Staging in an intercalation compound, with V₁, V₂, V₃, V₄ and μ

Each gallery of an infinite layered host is empty or full, n = 0 or 1. The energy is the sum over i of w = V₁nᵢ₋₁nᵢ + V₂nᵢ₋₂nᵢ + V₃nᵢ₋₃nᵢ + V₄nᵢ₋₄nᵢ − μnᵢ. Bound the least energy per gallery, E₀, over all sequences, for (V₁, V₂, V₃, V₄, μ) = (−3, 4, 1, 5, 15), (−2, 1, 2, −1, 1) and (1, 2, −2, 2, 1).

A sequence is a walk v → v′ on 16 states, the last four symbols, and w(x) is the cost of appending x. For any function u, u(v′) − u(v) telescopes, so E₀ ≥ min [w + u(v′) − u(v)] over all steps. Any cycle's mean cost is an upper bound, and the best u reaches the minimum mean cycle.

For (−3, 4, 1, 5, 15), no step is cheaper than appending 1 to 0001, so E₀ ≥ −3 − 15 = −18. Let fₖ(v) = min [w + fₖ₋₁(v′)], with f₀ = 0, be the least cost of k steps from v.

v | w(0) | w(1) | f₁ | f₂ | f₃ | f₄ | f₅
0000 | 0 | −15 | −15 | −33 | −47 | −60 | −68
0001 | 0 | −18 | −18 | −32 | −45 | −53 | −61
0010 | 0 | −11 | −11 | −28 | −37 | −50 | −58
0011 | 0 | −14 | −14 | −27 | −35 | −43 | −51
0100 | 0 | −14 | −14 | −27 | −41 | −54 | −62
0101 | 0 | −17 | −17 | −26 | −39 | −47 | −55
0110 | 0 | −10 | −10 | −22 | −31 | −44 | −52
0111 | 0 | −13 | −13 | −21 | −29 | −37 | −45
1000 | 0 | −10 | −10 | −28 | −42 | −55 | −63
1001 | 0 | −13 | −13 | −27 | −40 | −48 | −56
1010 | 0 | −6 | −6 | −23 | −32 | −45 | −54
1011 | 0 | −9 | −9 | −22 | −30 | −38 | −46
1100 | 0 | −9 | −9 | −22 | −36 | −49 | −57
1101 | 0 | −12 | −12 | −21 | −34 | −42 | −50
1110 | 0 | −5 | −5 | −17 | −26 | −39 | −49
1111 | 0 | −8 | −8 | −16 | −24 | −32 | −40

Cutting the walk into free pieces of k steps gives E₀ ≥ min fₖ/k = −18, −33/2, −47/3, −15, −68/5. Karp's algorithm finds the cycle (001111), which gives E₀ ≤ −49/6, leaving gaps of 120%, 102%, 92%, 84%, 67%. Gaps are relative to the full range of the energy per gallery, from the minimum to the maximum mean cycle, 49/6. Take u = min [fₖ + (49/6)k] over k = 0 to 5. Then no excess Δ = w + u(v′) − u(v) + 49/6 is negative:

v | u | Δ(0) | Δ(1)
0000 | −82/3 | 49/6 | 0
0001 | −41/2 | 34/3 | 0
0010 | −52/3 | 25/6 | 0
0011 | −32/3 | 15/2 | 0
0100 | −64/3 | 43/6 | 0
0101 | −29/2 | 19/2 | 0
0110 | −34/3 | 19/6 | 0
0111 | −29/6 | 29/6 | 0
1000 | −67/3 | 19/6 | 0
1001 | −31/2 | 19/3 | 0
1010 | −79/6 | 0 | 5/6
1011 | −17/3 | 5/2 | 0
1100 | −49/3 | 13/6 | 0
1101 | −19/2 | 9/2 | 0
1110 | −49/6 | 0 | 11/6
1111 | 0 | 0 | 1/6

Δ vanishes along 1111 → 1110 → 1100 → 1001 → 0011 → 0111 → 1111, which repeats (001111), with spacings 3, 1, 1 and 1, so E₀ = (3V₁ + 2V₂ + 2V₃ + 2V₄ − 4μ)/6 = −49/6. No other cycle ties. A cheapest fault, …(001111) 1 (001111)…, pays 1/6 on 1111 → 1111. Now vary μ alone. As E₀ is concave, certificates at the crossings and limits (not shown) prove the whole table.

a ground state | E₀ | range
(0) | 0 | μ ≤ −3/2
(000011) | (−3 − 2μ)/6 | −3/2 ≤ μ ≤ 9/4
(0000111) | (−2 − 3μ)/7 | 9/4 ≤ μ ≤ 4
(00001111) | −μ/2 | 4 ≤ μ ≤ 10
(0001111) | (5 − 4μ)/7 | 10 ≤ μ ≤ 47/4
(001111) | (11 − 4μ)/6 | 47/4 ≤ μ ≤ 31/2
(1) | 7 − μ | μ ≥ 31/2

For (−2, 1, 2, −1, 1), no step is cheaper than appending 1 to 1001, so E₀ ≥ −2 − 1 − 1 = −4.

v | w(0) | w(1) | f₁ | f₂ | f₃ | f₄ | f₅
0000 | 0 | −1 | −1 | −4 | −6 | −6 | −7
0001 | 0 | −3 | −3 | −5 | −5 | −6 | −7
0010 | 0 | 0 | 0 | −1 | −4 | −5 | −7
0011 | 0 | −2 | −2 | −2 | −3 | −4 | −6
0100 | 0 | 1 | 0 | −3 | −5 | −7 | −7
0101 | 0 | −1 | −1 | −4 | −4 | −5 | −6
0110 | 0 | 2 | 0 | 0 | −4 | −6 | −7
0111 | 0 | 0 | 0 | −1 | −2 | −4 | −6
1000 | 0 | −2 | −2 | −5 | −7 | −7 | −8
1001 | 0 | −4 | −4 | −6 | −6 | −7 | −8
1010 | 0 | −1 | −1 | −2 | −5 | −5 | −7
1011 | 0 | −3 | −3 | −3 | −4 | −5 | −7
1100 | 0 | 0 | 0 | −4 | −6 | −7 | −7
1101 | 0 | −2 | −2 | −5 | −5 | −6 | −7
1110 | 0 | 1 | 0 | −1 | −4 | −6 | −7
1111 | 0 | −1 | −1 | −2 | −3 | −4 | −6

So E₀ ≥ min fₖ/k = −4, −3, −7/3, −7/4, −8/5. Karp's algorithm finds the cycle (00111), which gives E₀ ≤ −6/5, leaving gaps of 183%, 117%, 74%, 36%, 26%. Gaps are relative to the full range, 23/15. Take u = min [fₖ + (6/5)k] over k = 0 to 5. Then no excess Δ = w + u(v′) − u(v) + 6/5 is negative:

v | u | Δ(0) | Δ(1)
0000 | −12/5 | 6/5 | 0
0001 | −13/5 | 14/5 | 0
0010 | −1 | 0 | 3/5
0011 | −4/5 | 4/5 | 0
0100 | −11/5 | 0 | 4/5
0101 | −8/5 | 7/5 | 0
0110 | −6/5 | 0 | 9/5
0111 | 0 | 0 | 6/5
1000 | −17/5 | 11/5 | 0
1001 | −18/5 | 19/5 | 0
1010 | −7/5 | 2/5 | 0
1011 | −9/5 | 9/5 | 0
1100 | −12/5 | 1/5 | 0
1101 | −13/5 | 12/5 | 0
1110 | −6/5 | 0 | 4/5
1111 | 0 | 0 | 1/5

Δ vanishes along 0111 → 1110 → 1100 → 1001 → 0011 → 0111, which repeats (00111), with spacings 3, 1 and 1, so E₀ = (2V₁ + V₂ + V₃ + 2V₄ − 3μ)/5 = −6/5. No other cycle ties. A cheapest fault, …(00111) 000111 (00111)…, pays 1/5 on 1100 → 1000. Now vary μ alone.

a ground state | E₀ | range
(0) | 0 | μ ≤ −3/2
(00011) | (−3 − 2μ)/5 | −3/2 ≤ μ ≤ −2/3
(000111) | (−4 − 3μ)/6 | −2/3 ≤ μ ≤ 2/3
(00111) | (−3 − 3μ)/5 | 2/3 ≤ μ ≤ 3/2
(1) | −μ | μ ≥ 3/2

For (1, 2, −2, 2, 1), no step is cheaper than appending 1 to 0100, so E₀ ≥ −2 − 1 = −3.

v | w(0) | w(1) | f₁ | f₂ | f₃ | f₄
0000 | 0 | −1 | −1 | −1 | −1 | −4
0001 | 0 | 0 | 0 | 0 | −3 | −3
0010 | 0 | 1 | 0 | −3 | −3 | −3
0011 | 0 | 2 | 0 | −1 | −1 | −1
0100 | 0 | −3 | −3 | −3 | −3 | −6
0101 | 0 | −2 | −2 | −2 | −3 | −3
0110 | 0 | −1 | −1 | −1 | −1 | −4
0111 | 0 | 0 | 0 | 0 | −1 | −1
1000 | 0 | 1 | 0 | −1 | −1 | −2
1001 | 0 | 2 | 0 | 0 | −3 | −3
1010 | 0 | 3 | 0 | −3 | −3 | −3
1011 | 0 | 4 | 0 | −1 | −1 | −1
1100 | 0 | −1 | −1 | −1 | −1 | −4
1101 | 0 | 0 | 0 | 0 | −3 | −3
1110 | 0 | 1 | 0 | −1 | −1 | −2
1111 | 0 | 2 | 0 | 0 | −1 | −1

So E₀ ≥ min fₖ/k = −3, −3/2, −1, −3/2. Karp's algorithm finds the cycle (001), which gives E₀ ≤ −1, leaving gaps of 67%, 17%, 0, 17%. Gaps are relative to the full range, 3. Take u = min [fₖ + k] over k = 0 to 4. Then no excess Δ = w + u(v′) − u(v) + 1 is negative:

v | u | Δ(0) | Δ(1)
0000 | 0 | 1 | 0
0001 | 0 | 0 | 1
0010 | −1 | 0 | 2
0011 | 0 | 1 | 3
0100 | −2 | 3 | 0
0101 | −1 | 1 | 0
0110 | 0 | 1 | 0
0111 | 0 | 1 | 1
1000 | 0 | 1 | 2
1001 | 0 | 0 | 3
1010 | −1 | 0 | 4
1011 | 0 | 1 | 5
1100 | 0 | 1 | 0
1101 | 0 | 0 | 1
1110 | 0 | 1 | 2
1111 | 0 | 1 | 3

Δ vanishes along 1001 → 0010 → 0100 → 1001, which repeats (001), which is stage 3, so E₀ = (V₃ − μ)/3 = −1. No other cycle ties. A cheapest fault, …(001) 01001 (001)…, pays 2 on 0010 → 0101 and 1 on 0101 → 1010, or 3 in all. Now vary μ alone.

a ground state | E₀ | range
(0) | 0 | μ ≤ −2
(001) | (−2 − μ)/3 | −2 ≤ μ ≤ 3
(011) | (1 − 2μ)/3 | 3 ≤ μ ≤ 8
(1) | 3 − μ | μ ≥ 8